Relaxation rate of a kinetically constrained three-state chain

In equilibrium the sites of an infinite chain independently hold 0, 1 or 2, with probabilities 1/4, 1/2 and 1/4. Site i is redrawn at rate 1 in the surroundings 0·1, 1·1, 2·0, 2·1, 2·2 and at rate 2 in the surroundings 1·2 (the dot is site i), and is frozen otherwise. Bound the generator's gap Δ.

All bounds are rounded outwards (lower ones down, upper ones up). The percentage width comes from the printed bounds.

Minus the generator is H = Σhᵢ, where hᵢ = g(1 − average over site i), and the rate g depends on the context, which is written with a dot for that site. A site with 1 on its right is always mobile, so that string can spread to free any site, and only constants are invariant.

On 2 free sites (in parentheses) between fixed ones, the slowest blocks of H are
1(01,02,11,12,20,21,22)0: [[3,0,−2,0,0,−1,0], [0,6,0,−4,0,0,−2], [−1,0,2,0,0,−1,0], [0,−2,0,4,0,0,−2], [0,0,0,0,3,−2,−1], [−1,0,−2,0,−1,5,−1], [0,−2,0,−4,−1,−2,9]]/4, characteristic polynomial x(x − 1)(x − 2)(32x⁴ − 160x³ + 240x² − 116x + 13), eigenvalues 0, 0.159, 0.622, 1, 1.52, …
2(00,01,02,10,11,12,20,21,22)0: [[3,0,0,−2,0,0,−1,0,0], [0,3,0,0,−2,0,0,−1,0], [0,0,3,0,0,−2,0,0,−1], [−1,0,0,2,0,0,−1,0,0], [0,−1,0,0,2,0,0,−1,0], [0,0,−1,0,0,2,0,0,−1], [−1,0,0,−2,0,0,6,−2,−1], [0,−1,0,0,−2,0,−1,5,−1], [0,0,−1,0,0,−2,−1,−2,6]]/4, characteristic polynomial x(x − 1)⁴(4x² − 8x + 1)², eigenvalues 0, (2 − √3)/2 (×2), 1 (×4), (2 + √3)/2 (×2)

Upper bounds. A test function Σₓe^(ikx)uₓ gives Δ ≤ f/S, its Dirichlet form over its variance, per site. Below, [w] is 1 where the string w occurs and 0 elsewhere. For u = [000] at k = 0, f sums probability × rate × |change|² over one direction of each move that contributes: 00(1→0)1 1/64 × 1/4 × 1; 00(2→0)1 1/128 × 1/4 × 1; 2(1→0)00 1/128 × 1/4 × 1; 2(2→0)00 1/256 × 1/4 × 1. S is the Fourier sum of the covariances at all distances. The best few distinct bounds from each length of string, with k the best multiple of π/2 or π/3 for each u:
u | mean | covariance at distance 0, 1, … | k | S | f | Δ ≤
[0] | 1/4 | 3/16 | 0 | 3/16 | 21/128 | 7/8
[00] | 1/16 | 15/256, 3/256 | 0 | 21/256 | 9/256 | 3/7
[10] | 1/8 | 7/64, −1/64 | π | 9/64 | 7/64 | 7/9
[000] | 1/64 | 63/4096, 15/4096, 3/4096 | 0 | 99/4096 | 9/1024 | 4/11
[100] | 1/32 | 31/1024, −1/1024, −1/1024 | π/2 | 33/1024 | 1/64 | 16/33
Optimizing u on 1, 2, 3, 4, 5 sites (2, 6, 18, 54, 162 parameters, 0.08 s) gives Δ ≤ 7/8, 0.388, 0.204, 0.146, 0.122 at k = 0.

Lower bounds. Let εₘ be the least nonzero level of m consecutive terms with the worst fixed boundary. Terms more than 1 apart commute, so their products are ≥ 0, and ‖h‖ ≤ 2. Squaring the block and adding its translates, as Knabe did, then gives Δ ≥ (mεₘ − 2)/(m − 1), which no length below makes positive. More flexibly, a semidefinite program makes Σᵢⱼhᵢhⱼ/(m − |i − j|) − γΣhᵢ/m + Y⊗1 − 1⊗Y ≥ 0 on the block, where Y acts on the excited states of m − 1 terms, within each class of strings that they connect. Over all translates Y cancels and only distant products are missing, so H² ≥ γH and Δ ≥ γ.
m | largest matrix | εₘ ≥ | that boundary | unknowns in Y | γ | seconds
2 | 9 | 0.1339 | 2…0 | 18 | fails (≈ −0.46) | 0.02
3 | 27 | 0.0347 | 0…0 | 260 | fails (≈ −0.039) | 0.07
4 | 81 | 0.0281 | 0…0 | 2859 | 0.0131 | 5
5 | 243 | 0.0238 | 0…0 | – | not run | 0.2

What mattered at m = 4. Each version of that inequality is limited by a worst block state (uncertified), whose products at distance 0, 1, … add up to about the best γ, in units of its energy. With Y = 0 it has 11, 47, 40, 2% of its energy on successive terms, whereas Y forces equal shares.
version | % of its energy in the leading contexts | products by distance | γ
Y = 0 | 2·0: 80, 0·1: 12, 2·1: 6, 2·2: 2, the rest: <1 | 1.001, −1.310, 0.033, 0.002 | none
no products beyond distance 1 | 2·0: 73, 1·2: 13, 2·2: 9, 1·1: 3, the rest: 2 | 1.131, −1.355 | none
full | 2·0: 82, 1·2: 8, 2·2: 5, 1·1: 3, the rest: 2 | 1.0812, −1.2302, 0.1507, 0.0114 | 0.0131

So 0.0131 ≤ Δ ≤ 0.122, a width of 89% of the upper bound.